Stability against breakup of a biexciton with hole masses 3 and 1.5 and electron masses 2 and 1 in a plane

Four point charges move in a continuous plane, with H = Σ pᵢ²/2mᵢ + Σᵢ<ⱼ qᵢqⱼ/rᵢⱼ and ħ = 1. Particles 1 to 4 have charges +1, −1, +1, −1 and masses 3, 2, 1.5, 1. E is the bottom of the spectrum, at zero total momentum. Labels such as 12 name groups of particles. Is there a bound state, and by how much?

All bounds are rounded outwards (lower ones down, upper ones up), with T and the required −V rounded up. Percentages come from the printed numbers and, except the first trial function's, are rounded down.

By the HVZ theorem the continuum starts at the lowest breakup into two fragments. A trial energy proves binding only against lower bounds on those. A fragment with no attraction counts as 0, and a pair with attraction −g/r and ν = 1/mᵢ + 1/mⱼ has −2g²/ν. Triples are bounded below by a verified local energy (Barta) or by their pairs. Upper bounds come from Gaussians or from their own breakups. Rounded outwards:
12: g = 1, ν = 5/6, energy −2.4
14: g = 1, ν = 4/3, energy −1.5
23: g = 1, ν = 7/6, energy [−1.7143, −1.7142]
34: g = 1, ν = 5/3, energy −1.2
123: [−2.4550, −2.4404], at least 1.6% below its pair 12
124: [−2.4188, −2.4090], at least 0.37% below its pair 12
134: [−1.5887, −1.5735], at least 4.9% below its pair 14
234: [−1.7476, −1.7376], at least 1.3% below its pair 23

The breakups are:
fragments | their charges | energy
12 + 34 | 0, 0 | −3.6
14 + 23 | 0, 0 | [−3.2143, −3.2142]
123 + 4 | +1, −1 | [−2.4550, −2.4404]
124 + 3 | −1, +1 | [−2.4188, −2.4090]
234 + 1 | −1, +1 | [−1.7476, −1.7376]
134 + 2 | +1, −1 | [−1.5887, −1.5735]
13 + 24 | +2, −2 | 0
The lowest is 12 + 34.

A first trial function is exp(−Σ aᵢⱼrᵢⱼ²), with a₁₂ = 2.3, a₁₄ = 0.0060, a₂₃ = 0.0078, a₃₄ = 0.56 and the rest zero. Its kinetic energy is Σaν ≈ (2.3 × 5/6 + 0.0060 × 4/3 + 0.0078 × 7/6 + 0.56 × 5/3) ≈ 2.87. Each ⟨1/r⟩ is √(2π/Ω), where Ω is the pair's resistance in a network of conductances aᵢⱼ: Ω₁₂ = 0.4341, Ω₁₃ = 72.94, Ω₁₄ = 73.17, Ω₂₃ = 72.88, Ω₂₄ = 73.11, Ω₃₄ = 1.775. The potential energy is −3.804 + 0.2935 − 0.2930 − 0.2936 + 0.2932 − 1.881 ≈ −5.68. The total, about −2.81, is 22% short of −3.6000.

Sums of such Gaussians, with every aᵢⱼ locally optimized as a random search adds terms, under a growing cap on their widths, give in ball arithmetic the upper bounds U. Margins are relative, and rounded down.
Gaussians | U | margin below −3.6000 | seconds
1 | −2.81 | −22.0% | 0.08
3 | −3.40 | −5.56% | 0.2
8 | −3.55 | −1.39% | 0.6
20 | −3.7277 | 3.54% | 1.3
60 | −3.7737 | 4.82% | 2.9
200 | −3.7793 | 4.98% | 12

U first passes −3.6000 with 20 Gaussians. The system is bound, by at least 0.179. A separate splitting of H into triples gives E ≥ −4.446, so the binding energy is at most 0.846.

In the last trial state (⟨1/r⟩ is rounded so as to raise the energy, and ⟨r⟩ is uncertified):
pairs | qᵢqⱼ | ⟨1/r⟩ | ⟨r⟩ | ⟨r⟩ of the pair alone
12 | −1 | 4.0508 | 0.535 | 0.417
13 | +1 | 1.3957 | 1.14 | –
14 | −1 | 1.9449 | 1.08 | 0.667
23 | −1 | 2.1275 | 1.02 | 0.583
24 | +1 | 1.3543 | 1.20 | –
34 | −1 | 2.1851 | 0.893 | 0.833
Its potential energy is thus V ≤ −7.5583, and its kinetic energy is found to be T ≤ 2.5491/m₁ + 2.5905/m₂ + 1.0782/m₃ + 0.91566/m₄. For other masses the same state, best dilated, gives E ≤ −V²/(4T). That proves binding if it's below each breakup whose fragments don't have opposite charges, since a 1/r tail binds any that do. For example:
change | T | E ≤ | those breakups ≥ | verdict
m₁ × 0.8 | 3.9919 | −3.577 | −3.382 (12 + 34) | bound
m₁ × 1.25 | 3.6095 | −3.956 | −3.809 (12 + 34) | bound
m₂ × 0.8 | 4.1033 | −3.480 | −3.287 (12 + 34) | bound
m₂ × 1.25 | 3.5204 | −4.056 | −3.928 (12 + 34) | bound
m₃ × 0.8 | 3.9592 | −3.607 | −3.491 (12 + 34) | bound
m₃ × 1.25 | 3.6357 | −3.928 | −3.705 (12 + 34) | bound
m₄ × 0.8 | 4.0084 | −3.563 | −3.444 (12 + 34) | bound
m₄ × 1.25 | 3.5963 | −3.971 | −3.764 (12 + 34) | bound
At the original masses it's enough that −V ≥ 7.3774 > √(4 × 3.7795 × 3.6000). The repulsions add up to at most 2.750 and can only raise thresholds, so they could all be 6.5% stronger.